The order of the levels of the Cornell potential for charmonium

In the continuum in three dimensions, H = −0.625∇² + V(r), in GeV and GeV⁻¹, for two quarks of mass 1.6, with V(r) = −0.4/r + 0.2r. A level's label starts with its number of radial nodes plus one. In what order do the lowest levels come, and how short a proof does each step have?

Bounds are rounded outwards (lower ones down, upper ones up), and each staircase's heights away from the curve that it bounds, sometimes with an extra margin. Gaps between levels come from the printed numbers.

At a fixed energy ε, w = √r times the radial function obeys w″ = Qw in the variable ln r, with Q = (ℓ + ½)² + 1.6r²(V − ε). By Sturm's theorem its zeros count the sector's levels below ε, and raising Q can only remove zeros. So a staircase above Q can prove that one level is below ε, and a staircase below Q that the next is above. The table lists consecutive levels from a validated integration, with the running number of states, not counting spin. It then gives the uncertified kinetic energy, the gap to the next level, between the middles of their intervals and relative to the lower one's kinetic energy, a separating ε, and the fewest steps found for the two staircases, with at most 60 each and round radii.

level | E between | states | ⟨T⟩ | gap | ε | steps
1s | 0.4284 and 0.4285 | 1 | 0.333 | 123% | 0.71 | 5 + 4
1p | 0.8367 and 0.8368 | 4 | 0.380 | 50% | 0.93 | 9 + 14
2s | 1.0281 and 1.0282 | 5 | 0.459 | 23% | 1.1 | 25 + 14
1d | 1.1335 and 1.1336 | 10 | 0.452 | 40% | 1.22 | 9 + 12
2p | 1.3128 and 1.3129 | 13 | 0.517 | 15% | 1.35 | 38 + 11
1f | 1.3883 and 1.3884 | 20 | 0.523 | 18% | 1.42 | 19 + 36
3s | 1.4810 and 1.4811 | 21 | 0.585 | 12% | 1.53 | 51 + 45
2d | 1.5541 and 1.5542 | 26 | 0.580 | 11% | 1.59 | 34 + 14
1g | 1.6184 and 1.6185 | 35 | 0.591 | – | – | –

Three of these pairs of staircases are written out below. On a step of height ±k², let a be k times its length in ln r. Then y = w′/w becomes k(y + k tanh a)/(k + y tanh a) for +k², and k(y − k tan a)/(k + y tan a) for −k². A finite first step starts w at y = k, and the last step adds a zero if it's entered with y < −k. A wall is an infinitely high step, which starts w at zero or ends the count. Each row gives the radius where a step ends, its height (proved in interval arithmetic), a, the new y and the zeros so far. The proof itself uses unrounded a and y.

For 1p < 0.93, Q = 2.25 − 0.64r − 1.488r² + 0.32r³, and a staircase above Q must give at least one zero:
r | height | a | y | zeros
1.05 | 2.26 | – | 1.503 | 0
1.55 | 0.31 | 0.2168 | 1.029 | 0
2 | −1.12 | 0.2698 | 0.5804 | 0
2.5 | −2.42 | 0.3471 | 0.01548 | 0
4 | −3.63 | 0.8955 | −2.340 | 0
4.6 | −1.03 | 0.1418 | −3.704 | 0
5.4 | 5.8 | 0.3862 | −6.491 | 0
6.9 | 32.12 | 1.389 | 130.6 | 1
∞ | wall | – | – | 1

For 2s > 0.93, Q = 0.25 − 0.64r − 1.488r² + 0.32r³, and a staircase below Q must give at most one zero:
r | height | a | y | zeros
0.13 | 0.14 | – | 0.3742 | 0
0.28 | −0.04 | 0.1535 | 0.2662 | 0
0.42 | −0.26 | 0.2067 | 0.1435 | 0
0.57 | −0.54 | 0.2244 | −0.02316 | 0
0.73 | −0.89 | 0.2334 | −0.2489 | 0
0.9 | −1.3 | 0.2387 | −0.5559 | 0
1.1 | −1.83 | 0.2715 | −1.053 | 0
1.35 | −2.54 | 0.3264 | −2.051 | 0
1.7 | −3.57 | 0.4356 | −5.921 | 0
4.4 | −6.57 | 2.438 | −1.264 | 1
5.1 | −4.12 | 0.2997 | −2.342 | 1
6 | 0.73 | 0.1389 | −3.577 | 1
7.9 | 11.96 | 0.9514 | −4.340 | 1
∞ | 60.1 | – | k ≈ 7.752 | 1

For 2s < 1.1, Q = 0.01(25 − 64r − 176r² + 32r³), and a staircase above Q must give at least two zeros:
r | height | a | y | zeros
0.165 | 0.3 | – | 0.5477 | 0
0.31 | 0.1 | 0.1994 | 0.4549 | 0
0.42 | −0.1 | 0.09603 | 0.3728 | 0
0.52 | −0.3 | 0.1170 | 0.2856 | 0
0.61 | −0.5 | 0.1129 | 0.1964 | 0
0.73 | −0.7 | 0.1503 | 0.06736 | 0
0.87 | −1 | 0.1754 | −0.1086 | 0
1 | −1.4 | 0.1648 | −0.3101 | 0
1.15 | −1.8 | 0.1875 | −0.5906 | 0
1.3 | −2.3 | 0.1859 | −0.9451 | 0
1.45 | −2.8 | 0.1827 | −1.400 | 0
1.7 | −3.4 | 0.2933 | −2.540 | 0
2.7 | −4.3 | 0.9593 | 7.360 | 1
3.1 | −8 | 0.3907 | 2.990 | 1
3.4 | −9.1 | 0.2787 | 1.657 | 1
4.3 | −9.6 | 0.7276 | −0.7469 | 1
4.7 | −8.4 | 0.2578 | −1.621 | 1
5.1 | −6.3 | 0.2050 | −2.476 | 1
5.5 | −3.2 | 0.1351 | −3.348 | 1
5.8 | −0.2 | 0.02375 | −4.086 | 1
6.2 | 4.9 | 0.1476 | −5.156 | 1
6.8 | 15.2 | 0.3601 | −7.012 | 1
7.6 | 34.3 | 0.6514 | −11.64 | 1
9.7 | 120.6 | 2.679 | 15.23 | 2
∞ | wall | – | – | 2

For 1d > 1.1, Q = 6.25 − 0.64r − 1.76r² + 0.32r³, and a staircase below Q must give no zeros:
r | height | a | y | zeros
1.35 | 2.96 | – | 1.720 | 0
1.75 | 1.45 | 0.3125 | 1.455 | 0
2.05 | 0.29 | 0.08521 | 1.221 | 0
2.3 | −0.64 | 0.09206 | 1.005 | 0
2.6 | −1.69 | 0.1594 | 0.7083 | 0
2.9 | −2.61 | 0.1764 | 0.3898 | 0
3.2 | −3.34 | 0.1799 | 0.05530 | 0
4.6 | −4.05 | 0.7303 | −1.705 | 0
5 | −2.79 | 0.1393 | −2.263 | 0
5.4 | −0.96 | 0.07541 | −2.831 | 0
5.9 | 1.86 | 0.1208 | −3.553 | 0
6.5 | 6.92 | 0.2548 | −4.369 | 0
7.5 | 15.6 | 0.5652 | −5.412 | 0
∞ | 37.44 | – | k ≈ 6.119 | 0

For 1d < 1.22, Q = 6.25 − 0.64r − 1.952r² + 0.32r³, and a staircase above Q must give at least one zero:
r | height | a | y | zeros
1.65 | 6.26 | – | 2.502 | 0
2.3 | 1.32 | 0.3816 | 1.629 | 0
2.85 | −1.65 | 0.2754 | 0.9319 | 0
3.4 | −4.02 | 0.3538 | 0.1633 | 0
4.9 | −5.91 | 0.8885 | −2.613 | 0
5.6 | −2.35 | 0.2047 | −4.535 | 0
6.6 | 9 | 0.4929 | −10.22 | 0
8.8 | 67.53 | 2.364 | 9.676 | 1
∞ | wall | – | – | 1

For 2p > 1.22, Q = 2.25 − 0.64r − 1.952r² + 0.32r³, and a staircase below Q must give at most one zero:
r | height | a | y | zeros
0.75 | 0.8 | – | 0.8944 | 0
1.1 | −0.4 | 0.2422 | 0.5470 | 0
1.35 | −1.4 | 0.2423 | 0.2285 | 0
1.6 | −2.5 | 0.2686 | −0.1989 | 0
1.85 | −3.6 | 0.2755 | −0.7576 | 0
2.15 | −5 | 0.3360 | −1.745 | 0
2.6 | −7 | 0.5028 | −5.022 | 0
5.5 | −11.2 | 2.507 | −1.217 | 1
6.3 | −7.1 | 0.3619 | −2.691 | 1
7.3 | 0.7 | 0.1233 | −4.275 | 1
10 | 18 | 1.335 | −4.730 | 1
∞ | 120.6 | – | k ≈ 10.98 | 1